O(4) quantum rotors on the stacked triangular lattice

Each site of the infinite stacked triangular lattice (triangular layers directly above one another) has a unit vector n with 4 components, whose squared angular momentum L² has levels l(l + 2). A site has 6 in-plane bonds and 2 interlayer bonds.
H = ½ Σ L_i² − (2/3) Σ_in-plane n_i·n_j − (2/3) Σ_interlayer n_i·n_j.
Bound the ground-state energy per site, e.

Bounds are rounded outwards (lower ones down, upper ones up). Gaps come from the printed bounds.

Write the coupling as −(8/3)n·γn, where the matrix γ has 1/8 on in-plane bonds and 1/8 on interlayer bonds. Then −1 ≤ γ ≤ 1, and dropping L² gives e ≥ −8/3. Next give each bond the share |γ_ij| of its ends' kinetic energy. Its ground state is rotation invariant, and there it is |γ_ij| times the pendulum L² − (16/3) cos θ, with cos θ = n_i·n_j, which is tridiagonal on the zonal harmonics C_l, since cos θ C_l = ((l + 2)C_(l+1) + l C_(l−1))/(2l + 2). Its off-diagonal entries are negative, so putting any positive numbers in place of the C_l bounds it by the least ratio of a row's value to its C_l. Successive ratios C_l/C_(l−1) = 0.333, 0.193, 0.149, 1, 1, … give at least −1.777. The shares add up to ½ per site, so e ≥ −0.889.

Completing a square gives L_i² ≥ div F_i − F_i² for any tangent field F_i. For a matrix B = b(γ), let F_i be the part of (Bn)_i tangent to the sphere, and s = n_i·(Bn)_i. Then L_i² ≥ 3(B_ii − s) + s² − (Bn)_i², and s² − 3s ≥ −9/4. What is left of H is a quadratic form in unit vectors, which its extreme eigenvalue bounds, so
e ≥ (3/2) tr b − 9/8 − ½ max(b² + (16/3)γ),
with the trace taken per site and the maximum over −1 ≤ γ ≤ 1. Closed walks, with steps u = 1/8 and v = 1/8, give tr γ² = 6u² + 2v² = 1/8, tr γ³ = 12u³ = 3/128, tr γ⁴ = 90u⁴ + 72u²v² + 6v⁴ = 21/512, tr γ⁵ = 360u⁵ + 240u³v² = 75/4096 and tr γ⁶ = 2040u⁶ + 2700u⁴v² + 540u²v⁴ + 20v⁶ ≈ 0.0202, while tr γ = 0.
b = 2.18 − 1.22γ has tr b = 2.18 and b² + (16/3)γ = 4.7524 + (53/3750)γ + 1.4884γ² ≤ 6.255, so e ≥ −0.983.
b = 2.33 − 1.26γ − 0.71γ² has tr b = 2.24125 and b² + (16/3)γ = 5.4289 − (4037/7500)γ − 1.721γ² + 1.7892γ³ + 0.5041γ⁴ ≤ 5.467, so e ≥ −0.497.
b = 2.33 − 1.15γ − 0.54γ² − 0.34γ³ has tr b ≈ 2.25453 and b² + (16/3)γ = 5.4289 − (77/3000)γ − 1.1939γ² − 0.3424γ³ + 1.0736γ⁴ + 0.3672γ⁵ + 0.1156γ⁶ ≤ 5.43, so e ≥ −0.459.
The spherical model's b = √(16/3 − (16/3)γ) has tr b ≥ 2.2619 by Gauss quadrature, so e ≥ −0.399, which is the spin-wave energy less 9/8.

From above, independent rotors with |ψ|² = exp(κ cos θ) have ⟨cos θ⟩ = m(κ) = I₂(κ)/I₁(κ) and energy (3/8)κm − (8/3)m². At κ = 3, m = 0.5679 and e ≤ −0.221. The bound from a Jastrow state, |ψ|² = exp(−0.51 × potential energy), is only −0.110.

The table collects the lower bounds, by the degree of b. Gaps to −0.221 are relative to the best trial state's |e|, 0.221.
method | e ≥ | gap | seconds
single bonds | −0.889 | 302% | –
degree 1 | −0.983 | 345% | 0.003
degree 2 | −0.497 | 125% | 0.008
degree 3 | −0.459 | 108% | 0.009
degree 5 | −0.414 | 87% | 0.01
degree 8 | −0.402 | 82% | 0.05
square root | −0.399 | 81% | 0.09
So −0.399 ≤ e ≤ −0.221. Second-order perturbation theory gives −(3 × 4/9 + 4/9)/12 ≈ −0.148, above a trial state. Spin waves give −8/3 + 3/2 × 2.262 ≈ 0.73, above a trial state.

With the coupling scaled, and the better lower bound's gap relative to the size of the upper bound:
factor | e ≥ (bonds) | e ≥ (square root) | e ≤ | state | gap
1/8 | −0.01840 | −0.00319 | −0.00229 | Jastrow | 39%
1/4 | −0.0720 | −0.0133 | −0.0089 | Jastrow | 49%
1/2 | −0.2683 | −0.0592 | −0.0332 | Jastrow | 78%
2 | −2.538 | −1.661 | −1.413 | product | 18%
4 | −6.44 | −5.01 | −4.70 | product | 6.6%
16 | −33.55 | −30.23 | −29.75 | product | 1.6%